The best shape of cluster for the attractive Hubbard model on the pyrochlore lattice at n = 1

Spin-½ electrons move on an infinite three-dimensional lattice with sites A, B, C and D in each cell. Each cell's bonds, with the far end's cell offset in brackets, are A–B, A–C, A–D, B–C, B–D, C–D, B–A(1,0,0), C–A(0,1,0), D–A(0,0,1), B–D(1,0,−1), B–C(1,−1,0), C–D(0,1,−1). Each site has six bonds.

  H = −Σ_bonds t T_ij + Σ_sites U d_i,

with T_ij = Σ_σ (c†_iσ c_jσ + h.c.), n_i = n_i↑ + n_i↓ and d_i = n_i↑ n_i↓. Here t = 1 and U = −6. There is n = 1 electron per site, and e is the ground-state energy per site.

Which of these clusters of five sites gives the highest lower bound on e? Sites are named by position, so B100 is site B of cell (1,0,0).
  (a) B001 C001 B010 D010 C100
  (b) A001 B001 C001 A010 D010
  (c) A001 B001 C001 D010 D100
  (d) A010 B010 C010 C100 A110
  (e) A000 B000 C000 D000 A001

Bounds are rounded outwards (lower ones down, upper ones up), and a tiny safety margin can shift even round values. Gaps come from the printed numbers.

Averaging a ground state over the lattice's symmetries keeps its energy and gives equivalent terms equal means. All sites are equivalent. So if a cluster operator h has the same total coefficient, for each type of term, as one cell of H − μ Σ n_i, then 4e − 4μ = ⟨h⟩, which is at least the lowest level λ of h over all sectors of particle number and Sᶻ. Each bound has its own best μ, and a cluster's means refer to a mixture of the lowest states of h with the right density. A cell has twelve bonds, so with the sites numbered as listed, equal weights are:
cluster | bonds | shape | weight of a bond | of a site
(a) | 12 24 34 35 | path | 3 | 4/5
(b) | 12 13 23 35 45 | triangle, two dangling sites | 12/5 | 4/5
(c) | 12 13 23 25 34 | triangle, two dangling sites | 12/5 | 4/5
(d) | 12 13 23 24 25 45 | two triangles | 2 | 4/5
(e) | 12 13 14 23 24 34 45 | four triangles, one dangling site | 12/7 | 4/5

Upper bounds come from trial states. Uncorrelated sites, filled at random so as to minimize just the on-site terms, have energy −3. A BCS state (on-site pair amplitudes up to 0.38) gives e ≤ −3.8489. Separate rods holding 17/24 of the bonds, in matrix-product states of bond dimension 50, give e ≤ −3.6511. A gap is the distance from a lower bound to −3.8489, relative to the energy −3 + 3.8489 = 0.8489 gained over the uncorrelated sites.

Each bound is at its best μ. N lists the particle numbers in one optimal mixture, with uncertified probabilities.
cluster | equal weights | optimized weights | gap | N | seconds
(a) | −5.9011 | −5.7211 | 221% | 4 (0.50), 6 (0.50) | 0.2
(b) | −5.4153 | −5.0100 | 137% | 4 (0.43), 5 (0.14), 6 (0.43) | 0.2
(c) | −5.3890 | −4.9486 | 130% | 4 (0.50), 6 (0.50) | 0.2
(d) | −5.0329 | −4.8451 | 117% | 4 (0.50), 6 (0.50) | 0.2
(e) | −4.7023 | −4.3317 | 57% | 4 (0.44), 5 (0.12), 6 (0.44) | 0.2

Cluster (e) is best either way. Here a cluster with more bonds always gives the better optimized bound. Reweighting helps (c) most, by 0.4404.

The weights of (a), at μ = −3, round to
  h = −3.76(T_12 + T_35)/2 − 8.24(T_24 + T_34)/2 + 0.33(d_1 + d_5)/2 − 14.91(d_2 + d_3)/2 − 9.42 d_4 − 0.17(n_1 + n_5)/2 + 7.46(n_2 + n_3)/2 + 4.71 n_4.
With 0, 1, 2, … electrons the lowest levels are about 0.00, −2.47, −8.00, −9.15, −10.882, −10.883, −10.887, −9.15, −8.00, −2.48, 0.00. The proved minimum gives e ≥ [−10.8868 − 3 × 4]/4 = −5.7217. A separate certificate, not shown, has less rounded coefficients, and its own minimum over all particle numbers gives −5.7211.

The weights of (d), at μ = −2.54, round to
  h = −11.19(T_12 + T_23 + T_24 + T_25)/4 − 0.81(T_13 + T_45)/2 − 4.12(d_1 + d_3 + d_4 + d_5)/4 − 19.88 d_2 + 0.91(n_1 + n_3 + n_4 + n_5)/4 + 9.25 n_2.
The levels are about 0.00, −2.78, −8.25, −8.56, −9.221, −8.92, −9.220, −8.91, −9.172, −5.08, −3.68. The proved minimum gives e ≥ [−9.2206 − 2.54 × 4]/4 ≥ −4.8452. A separate certificate with less rounded coefficients gives −4.8451.

For (e), at μ = −1.8, h is the sum over rows of the coefficient times the average of the operators.
operators | equal share | mean at equal shares (uncertified) | optimized coefficient, rounded
T_ij, total −12:
  T_12, T_13, T_23 | 3/7 | 0.76 | −4.69
  T_14, T_24, T_34 | 3/7 | 0.74 | −6.66
  T_45 | 1/7 | 1.09 | −0.65
d_i, total −24:
  d_1, d_2, d_3 | 3/5 | 0.32 | −10.68
  d_4 | 1/5 | 0.17 | −13.5
  d_5 | 1/5 | 0.79 | 0.18
n_i, total 7.2:
  n_1, n_2, n_3 | 3/5 | 0.88 | 1.88
  n_4 | 1/5 | 0.64 | 5.38
  n_5 | 1/5 | 1.74 | −0.06
The levels are about 0.00, −4.08, −9.90, −10.03, −10.124, −10.128, −10.129, −10.04, −10.00, −9.79, −9.60. The proved minimum gives e ≥ [−10.1294 − 1.8 × 4]/4 ≥ −4.3324. A separate certificate with less rounded coefficients gives −4.3317. Equal weights let ⟨n_5⟩ exceed ⟨n_4⟩ by 1.10, and the optimum brings both to about 1.00.

The gap 0.4828 of (e) splits among the terms of H by the difference of their uncertified means:
term | coefficient per site | mean in the bound | in the best trial state | part of the gap
T_ij | −3 | 0.621 | 0.490 | 0.393
d_i | −6 | 0.411 | 0.396 | 0.090

Two shapes can share H, each adding its own λ. Pairing (e) with (a), (b), (c) or (d) gains nothing at this precision.

Result: −4.3317 ≤ e ≤ −3.8489, a gap of 57%. The lower bound comes from the separate certificate for cluster (e).

With U set to zero, the optimized bounds become (a) −4.0001, (b) −3.0001, (c) −3.0001, (d) −3.0001 and (e) −2.0001, so the lead is unchanged.